Bosons at fillings 1, 2 and 6 of graphene's N = 1 Landau level, above a metal gate

Spinless bosons on the infinite plane are confined to graphene's N = 1 Landau level, with ν particles per flux quantum. Lengths are in magnetic lengths. A metal plane at distance 1.5 gives each charge an opposite image. The pair potential is v(r) = 1/r − 1/√(r² + 9), with transform v̂(k) = 2π(1 − exp(−3k))/k. The level's form factor is F = 1 − (1/4)x, with x = k². We bound ε, the least interaction energy per particle less the uniform mean field, in this projected model.

Bounds are rounded outwards: lower ones and their terms down, and upper ones (the trial states' energies) up. Gaps and percentages come from the printed numbers.

The guiding centres Rⱼ have a structure factor s = ⟨|Σⱼ exp(ik·Rⱼ)|²⟩/N ≥ 0, averaged over angles and without the mean density's peak. Write x = k² and [f] = ∫s f exp(−x/2) dx. A particle has on average aₘ = 2ν − 2(−1)ᵐ + [Lₘ] ≥ 0 partners of relative angular momentum m, with Laguerre's Lₘ(x). The statistics make aₘ = 0 for odd m. With U = (1 − (1/4)x)² v̂/(4π), ε = ε₀ + [U]/2, where ε₀ = −½∫U exp(−x/2) dx = −0.2890, rounded down. Since s ≥ 0, any W ≤ U has [W] ≤ [U]. A certificate is a W whose moment the constraints bound from below. Interval arithmetic proves each inequality for all x > 0.

ν = 1.
W = −0.0057L₁ − 0.0055L₃ + 0.0019L₅ + 0.0013L₆ + 0.0006L₇ = −0.0074 + 0.0007x + 0.0346x²/2 − 0.0605x³/6 + 0.05x⁴/24 − 0.0223x⁵/120 + 0.0055x⁶/720 − 0.0006x⁷/5040 ≤ U

x | 0.5 | 1 | 2 | 3.8 | 7 | 11.4 | 19
U | 0.4765 | 0.2672 | 0.0871 | 0.0006 | 0.1063 | 0.5068 | 1.613
W | −0.0039 | 0.0024 | 0.0104 | 0.0006 | 0.0661 | 0.5043 | 1.415

So [W] = 0.02 + 0.0148ν + 0.0013a₆, and ε ≥ −0.2890 + 0.0174 = −0.2716.

ν = 2.
W = −0.0054L₁ − 0.0054L₃ + 0.0017L₅ + 0.0011L₆ + 0.0005L₇ = −0.0075 + 0.003x + 0.0278x²/2 − 0.0511x³/6 + 0.0425x⁴/24 − 0.0188x⁵/120 + 0.0046x⁶/720 − 0.0005x⁷/5040 ≤ U

x | 0.5 | 1 | 2 | 3.8 | 7 | 11.9 | 19.3
U | 0.4765 | 0.2672 | 0.0871 | 0.0006 | 0.1063 | 0.5653 | 1.665
W | −0.0035 | 0.0025 | 0.0097 | 0.0005 | 0.0620 | 0.5601 | 1.410

So [W] = 0.0194 + 0.015ν + 0.0011a₆, and ε ≥ −0.2890 + 0.0247 = −0.2643.

ν = 6.
W = −0.0036L₁ − 0.0044L₃ + 0.0009L₅ = −0.0071 + 0.0123x − 0.0042x²/2 − 0.0046x³/6 + 0.0045x⁴/24 − 0.0009x⁵/120 ≤ U

x | 0.5 | 1 | 2 | 3.9 | 7 | 10 | 13.6
U | 0.4765 | 0.2672 | 0.0871 | 0.0002 | 0.1063 | 0.3557 | 0.7809
W | −0.0016 | 0.0025 | 0.0057 | 0.0001 | 0.0373 | 0.2642 | 0.7682

So [W] = 0.0142 + 0.0142ν, and ε ≥ −0.2890 + 0.0497 = −0.2393.

From above, a condensate with one vortex in each cell of area 2π has ε = νΣU(G²) exp(−G²/2), over nonzero reciprocal vectors. The triangular lattice's first shells, of six each, have G² = 4π/√3 times 1, 3 and 4, where U = 0.1229, 2.114 and 3.632. The table sums all shells, unrounded, and its rectangular lattice is the best of 93 shapes tried.

State | ν = 1 | ν = 2 | ν = 6
triangular vortex lattice | 0.020 | 0.040 | 0.120
square vortex lattice | 0.017 | 0.033 | 0.097
rectangular vortex lattice, sides 1 : √2.75 | 0.009 | 0.017 | 0.051

Optimized lower bounds follow, first from the pair constraints up to a given m, and last with one group of them left out.

Constraints | ν = 1 | ν = 2 | ν = 6 | Time
s ≥ 0 alone | −0.289 | −0.289 | −0.289 | –
m ≤ 1 | −0.289 | −0.289 | −0.289 | 0.02 s
m ≤ 3 | −0.289 | −0.289 | −0.289 | 0.02 s
m ≤ 5 | −0.275 | −0.268 | −0.239 | 0.03 s
m ≤ 7 | −0.272 | −0.264 | −0.233 | 0.03 s
m ≤ 11 | −0.271 | −0.264 | −0.233 | 0.05 s
m ≤ 15 | −0.271 | −0.264 | −0.233 | 0.06 s
m ≤ 19 | −0.271 | −0.264 | −0.233 | 0.09 s
m ≤ 19 without the statistics' zeros | −0.289 | −0.289 | −0.289 | –
m ≤ 19 without aₘ ≥ 0 | −0.275 | −0.267 | −0.238 | –

With gaps relative to |ε₀|:
At ν = 1, −0.271 ≤ ε ≤ 0.009 (97%).
At ν = 2, −0.264 ≤ ε ≤ 0.017 (97%).
At ν = 6, −0.233 ≤ ε ≤ 0.051 (98%).

The first amplitudes at the relaxations' optima are uncertified, and 0 means under 0.0005.

m | 0 | 2 | 4 | 6
pseudopotential Vₘ | 0.437 | 0.153 | 0.0606 | 0.0351
ν = 1: aₘ with pair constraints | 1.26 | 3.65 | 8.57 | 0
in the best trial state | 2.63 | 3.78 | 6.67 | 0.67
ν = 2: aₘ with pair constraints | 3.90 | 7.35 | 15.67 | 0
in the best trial state | 5.26 | 7.56 | 13.33 | 1.35
ν = 6: aₘ with pair constraints | 14.46 | 22.11 | 43.79 | 0
in the best trial state | 15.79 | 22.67 | 39.99 | 4.04